An image state outside a dielectric

The image charge is 0.5, and its plane lies β = 0.25 behind the wall, so v = 0.125/(z + 0.25). In atomic units H = −½ d²/dz² + V on the continuum z > 0, with a hard wall at 0 and V = −v. Enclose E, the lowest level.

Bounds are rounded outwards (lower ones down, upper ones up), and coefficients so as to lower each tangent and raise the parabola. Gaps and percentages come from the printed numbers.

Near 0, v ≈ 0.5 − 2z, and far out v ≈ 0.125/z − 0.03125/z². Since V ≥ −0.125/z, the Coulomb level with no nodes, n = 1, gives E ≥ −0.125²/(2·1²) = −1/128. V is convex in 1/z, so it lies above its tangent at z = 8.6, −0.0004 − 0.1181/z. Hence E ≥ −0.0004 − 0.1181²/(2·1²) ≥ −0.00738. V is concave in z², so it lies below the parabola −0.01022 + 0.00001043z² that touches at z = 18. Its frequency is ω = √0.00002086, so E ≤ −0.01022 + 1.5ω ≤ −0.00336.

The positive function ψ = z (z + 0.92)^(0.04968) exp(−0.119z) has
  Hψ/ψ = V − 0.0070805 + 0.065/z + 0.05991192/(z + 0.92) + 0.0236059488/(z + 0.92)².
Interval arithmetic shows that this exceeds −0.00712 everywhere, so by Barta's theorem E does too.
Some values, each from the unrounded v:
z | z·v | V | tangent | parabola | Hψ/ψ
0.4 | 0.0769 | −0.192 | −0.296 | −0.0102 | 0.0220
1 | 0.100 | −0.100 | −0.119 | −0.0102 | −0.00447
3 | 0.115 | −0.0385 | −0.0398 | −0.0101 | −0.00706
7 | 0.121 | −0.0172 | −0.0173 | −0.00971 | −0.00710
10 | 0.122 | −0.0122 | −0.0122 | −0.00918 | −0.00709
20 | 0.123 | −0.00617 | −0.00631 | −0.00605 | −0.00709
30 | 0.124 | −0.00413 | −0.00434 | −8.33e-4 | −0.00708
70 | 0.125 | −0.00178 | −0.00209 | 0.0409 | −0.00708

Temple's E ≥ ⟨H⟩ − variance/(ρ − ⟨H⟩) needs a floor ρ under all but one level. The tangent at z = 33, with n = 2, gives −0.000029 − 0.1232²/(2·2²) ≥ −0.001927. That is used as ρ. The trial φ = z (1 + 0.16z)exp(−0.16z) has Hφ = z (0.0384 − 0.002048z)exp(−0.16z) + Vφ, so ⟨H⟩ ≈ 0.005486 − 0.012345 = −0.006859, the first term being kinetic, with variance 1.92e-5. Subtracting 1.92e-5/0.00493 gives E ≥ −0.0108.

Lehmann's and Ritz's bounds from z (1 + αz)exp(−αz), with a geometric sequence of α chosen afresh in each row. The moments (uncertified) are Ritz's, and the variance is that of the mixture with the highest Temple bound. Gaps are relative to the binding at the best upper bound.
functions | first α | ratio | ⟨z⟩ | ⟨v⟩ | variance | lower | upper | gap/binding | seconds, given the α
1 | 0.16 | – | 13.4 | 0.0123 | 1.9e-5 | −0.0108 | −0.0068 | 0.57 | 0.007
2 | 0.17 | 3 | 12.1 | 0.0141 | 3.2e-6 | −0.00765 | −0.00702 | 0.089 | 0.008
3 | 0.17 | 3 | 12.1 | 0.0141 | 4.6e-7 | −0.007114 | −0.007023 | 0.013 | 0.02
5 | 0.09 | 2 | 13.1 | 0.0136 | 4.3e-7 | −0.007091 | −0.007055 | 0.0051 | 0.02
8 | 0.04 | 2 | 13.0 | 0.0135 | 2.8e-8 | −0.00706294 | −0.00706224 | 9.9e-5 | 0.03
12 | 0.09 | 1.5 | 13.0 | 0.0135 | 1.6e-11 | −0.0070627200 | −0.0070627189 | 1.6e-7 | 0.04

So −0.0070627200 ≤ E ≤ −0.0070627189. Half of the variance comes from z < 1.3 with one function, and from z < 45 with 12. Relative to the binding energy, the earlier lower bounds fall short of the best upper one by 11% (Coulomb), 4.5% (tangent) and 0.81% (Barta). The state is bound by about 192 meV, 0.69 nm above the wall on average.

Varying β:
β | tangent | parabola | lower | upper
0.0875 | −0.00766 | −0.00342 | −0.0075094 | −0.0075091
0.175 | −0.00751 | −0.00339 | −0.0072548 | −0.0072547
0.25 | −0.00738 | −0.00336 | −0.0070628 | −0.0070627
0.35 | −0.00723 | −0.00334 | −0.0068346 | −0.0068345
0.7 | −0.00674 | −0.00322 | −0.0062028 | −0.0062027